A correlation in the Ising ferromagnet on the kagome lattice

The infinite kagome lattice has sites A, B and C in each cell (x,y). The bonds are A–B, A–B(−1,0), A–C, A–C(0,−1), B–C, B–C(1,−1) and their translates, where a bare letter means cell 0. Each site has a spin + or −, and δᵢⱼ is 1 for equal spins and 0 otherwise. The Boltzmann weight has a factor (5/3)^δᵢⱼ for each bond. Up to a shift of the energy's zero, that is H = −ΣJσᵢσⱼ with βJ = 0.255. Bound ⟨δᵢⱼ⟩ on sites A and B, averaged over the lattice's symmetries, in any periodic Gibbs state.

Bounds are rounded outwards (lower ones down, upper ones up), and the gaps between them come from the printed numbers.

Averaging over lattice symmetries and reversing all spins keeps a state Gibbs. In a Gibbs state any finite set of free sites has Boltzmann probabilities given its boundary (the Dobrushin–Lanford–Ruelle equations), but the boundary's distribution is unknown. So any quantity's average lies between its least and greatest conditional mean, and terms that average to zero by symmetry may be added to it first. The tables give these conditional means, with one boundary state for each distinct row of means, and in each ⟨X⟩ is the wanted average.

Let site 0 = A be free, with the boundary 1 = B, 2 = B(−1,0), 3 = C, 4 = C(0,−1). Take X = (δ₀₁ + δ₀₂ + δ₀₃ + δ₀₄)/4 and Y = (δ₁₃ + δ₂₄)/2. By symmetry ⟨X⟩ = ⟨Y⟩.
boundary | odds +:− | X | Y | X + (3/5)(X − Y)
++++ | 625:81 | 625/706 | 1 | 1441/1765
+++− | 25:9 | 21/34 | 1/2 | 0.688
++−− | 1:1 | 1/2 | 0 | 0.800
+−+− | 1:1 | 1/2 | 1 | 0.200
X is least at ++−− and +−+−, so ⟨X⟩ ≥ 1/2. X + (3/5)(X − Y) is greatest at ++++, so ⟨X⟩ ≤ 1441/1765.

Let sites 0 = B(−1,0) and 1 = A be free, with the boundary 2 = A(−1,0), 3 = C(−1,0), 4 = C(0,−1), 5 = B, 6 = C. Take X = δ₀₁, Y = (δ₀₂ + δ₀₃ + δ₀₄ + δ₁₄ + δ₁₅ + δ₁₆ + δ₂₃ + δ₅₆)/8 and V = (δ₀₄ + δ₁₄)/2. By symmetry ⟨X⟩ = ⟨Y⟩ and ⟨X⟩ = ⟨V⟩.
boundary | odds ++:+−:−+:−− | X | Y | V | X − (3/11)(X − Y) + (1/7)(X − V) | X + (3/8)(X − Y) + (3/10)(X − V)
+++++ | 15625:2025:2025:729 | 0.8015 | 0.8988 | 0.8650 | 0.819 | 0.7460
++++− | 625:225:81:81 | 353/506 | 15/23 | 389/506 | 0.675 | 0.693
+++−− | 625:625:81:225 | 425/778 | 0.745 | 489/778 | 0.589 | 0.447
++−++ | 25:9:9:9 | 17/26 | 69/104 | 9/26 | 0.700 | 0.743
++−+− | 25:25:9:25 | 25/42 | 11/21 | 1/2 | 0.589 | 0.651
+−++− | 25:9:9:9 | 17/26 | 43/104 | 17/26 | 673/1144 | 0.744
X − (3/11)(X − Y) + (1/7)(X − V) is least at +−++−, so ⟨X⟩ ≥ 673/1144. X + (3/8)(X − Y) + (3/10)(X − V) is greatest at +++++, so ⟨X⟩ ≤ 0.7460.

Let sites 0 = C(0,−1), 1 = B(−1,0) and 2 = A be free, with the boundary 3 = A(0,−1), 4 = B(0,−1), 5 = A(−1,0), 6 = C(−1,0), 7 = B, 8 = C. Take X = (δ₀₁ + δ₀₂ + δ₁₂)/3 and Y = (δ₀₃ + δ₀₄ + δ₁₅ + δ₁₆ + δ₂₇ + δ₂₈)/6. By symmetry ⟨X⟩ = ⟨Y⟩.
boundary | X | Y | X − (3/10)(X − Y) | X + (3/5)(X − Y)
++++++ | 281/362 | 0.829 | 0.792 | 0.745
+++++− | 0.700 | 0.692 | 0.698 | 0.705
++++−− | 0.601 | 0.695 | 0.629 | 0.545
+++−+− | 17/26 | 59/102 | 0.631 | 0.699
+++−−− | 0.6011 | 0.6165 | 0.6057 | 0.592
+−+−+− | 17/26 | 1/2 | 0.608 | 97/130
X − (3/10)(X − Y) is least at +++−−−, so ⟨X⟩ ≥ 0.6057. X + (3/5)(X − Y) is greatest at +−+−+−, so ⟨X⟩ ≤ 97/130.

Let sites 0 = A, 1 = B and 2 = A(1,0) be free, with the boundary 3 = B(−1,0), 4 = C, 5 = C(0,−1), 6 = C(1,−1), 7 = B(1,0), 8 = C(1,0). Take X = (δ₀₁ + δ₁₂)/2, Y = δ₀₂, V = (δ₁₃ + δ₁₇ + δ₄₅ + δ₄₆ + δ₆₈)/5 and W = (δ₃₅ + δ₇₈)/2. By symmetry ⟨Y⟩ = ⟨V⟩ and ⟨X⟩ = ⟨W⟩.
boundary | X | Y | V | W | X − (1/23)(X − W) | X + (5/18)(Y − V) + (1/25)(X − W)
++++++ | 0.7871 | 0.7674 | 0.9367 | 1 | 0.796 | 0.7316
+++++− | 317/434 | 281/434 | 0.725 | 1/2 | 0.720 | 0.718
++++−+ | 317/434 | 281/434 | 4/5 | 1/2 | 0.720 | 0.697
++++−− | 0.649 | 0.475 | 3/5 | 1 | 0.664 | 0.600
+++−++ | 0.644 | 353/578 | 0.444 | 1 | 0.659 | 0.676
+++−+− | 389/642 | 289/642 | 199/321 | 1/2 | 0.601 | 0.563
+++−−+ | 389/642 | 289/642 | 2/5 | 1/2 | 0.601 | 0.624
+++−−− | 0.575 | 225/706 | 3/5 | 1 | 0.593 | 0.480
++−++− | 253/370 | 217/370 | 474/925 | 0 | 0.654 | 0.73171
++−+−+ | 253/370 | 217/370 | 3/5 | 0 | 0.654 | 0.707
++−+−− | 21/34 | 1/2 | 2/5 | 1/2 | 0.613 | 0.650
++−−++ | 325/514 | 289/514 | 0.225 | 1/2 | 0.627 | 0.731
++−−+− | 21/34 | 1/2 | 2/5 | 0 | 231/391 | 0.670
++−−−+ | 21/34 | 1/2 | 1/5 | 0 | 231/391 | 0.726
+−++−+ | 325/514 | 289/514 | 2/5 | 1/2 | 0.627 | 0.683
+−++−− | 21/34 | 1/2 | 1/5 | 1 | 0.634 | 0.686
+−+−++ | 525/914 | 489/914 | 0.326 | 1 | 0.593 | 0.615
+−+−+− | 21/34 | 1/2 | 43/85 | 1/2 | 0.613 | 0.621
+−−+−+ | 21/34 | 1/2 | 3/5 | 0 | 231/391 | 0.615
+−−−+− | 253/370 | 217/370 | 636/925 | 0 | 0.654 | 0.683
X − (1/23)(X − W) is least at ++−−+−, ++−−−+ and +−−+−+, so ⟨X⟩ ≥ 231/391. X + (5/18)(Y − V) + (1/25)(X − W) is greatest at ++−++−, so ⟨X⟩ ≤ 0.7318.

Using every such identity gives a linear program for the boundary states' probabilities. Each row below adds one set of free sites, which replaces any that it contains. Gaps are relative to |⟨δᵢⱼ⟩ − 1/2|, the distance from random states, which is 0.158 at the last row's midpoint.
region added | unknowns | ⟨δᵢⱼ⟩ ≥ | ⟨δᵢⱼ⟩ ≤ | gap | time
each single site | 5 | 0.500 | 0.814 | 199% | <0.01 s
B(−1,0), A | 10 | 0.588 | 0.746 | 100% | <0.01 s
C(0,−1), B(−1,0), A | 10 | 0.605 | 0.746 | 89% | <0.01 s
A, B, A(1,0) | 30 | 0.605 | 0.726 | 77% | 0.02 s
A, C, B(−1,1), A(0,1) | 64 | 0.630 | 0.693 | 40% | 0.04 s
B(0,−1), C(0,−1), A(1,−1), A, B | 100 | 0.630 | 0.693 | 40% | 0.1 s
B(0,−1), C(0,−1), A(1,−1), C(1,−1), A, B | 72 | 0.630 | 0.693 | 40% | 0.07 s
A, B, C, A(1,0), C(1,0), A(0,1), B(0,1) | 36 | 0.639 | 0.680 | 26% | 0.08 s
A, B, C, A(1,0), C(1,0), A(0,1), B(0,1), A(1,1) | 44 | 0.641 | 0.680 | 25% | 0.1 s
A, B, C, A(1,0), B(1,0), C(1,0), A(0,1), B(0,1), C(0,1) | 96 | 0.647 | 0.668 | 13% | 0.9 s

In row 8, the range is [0.590, 0.744] from one region and its own symmetries alone, the same with identities between single sites and [0.638, 0.680] with those between pairs. With the weight (5/3)^(δᵢⱼ) changed to w^(δᵢⱼ), row 8 gives [0.549, 0.551] at w = 6/5, [0.579, 0.585] at w = 4/3, [0.706, 0.907] at w = 5/2 and [0.746, 0.990] at w = 4.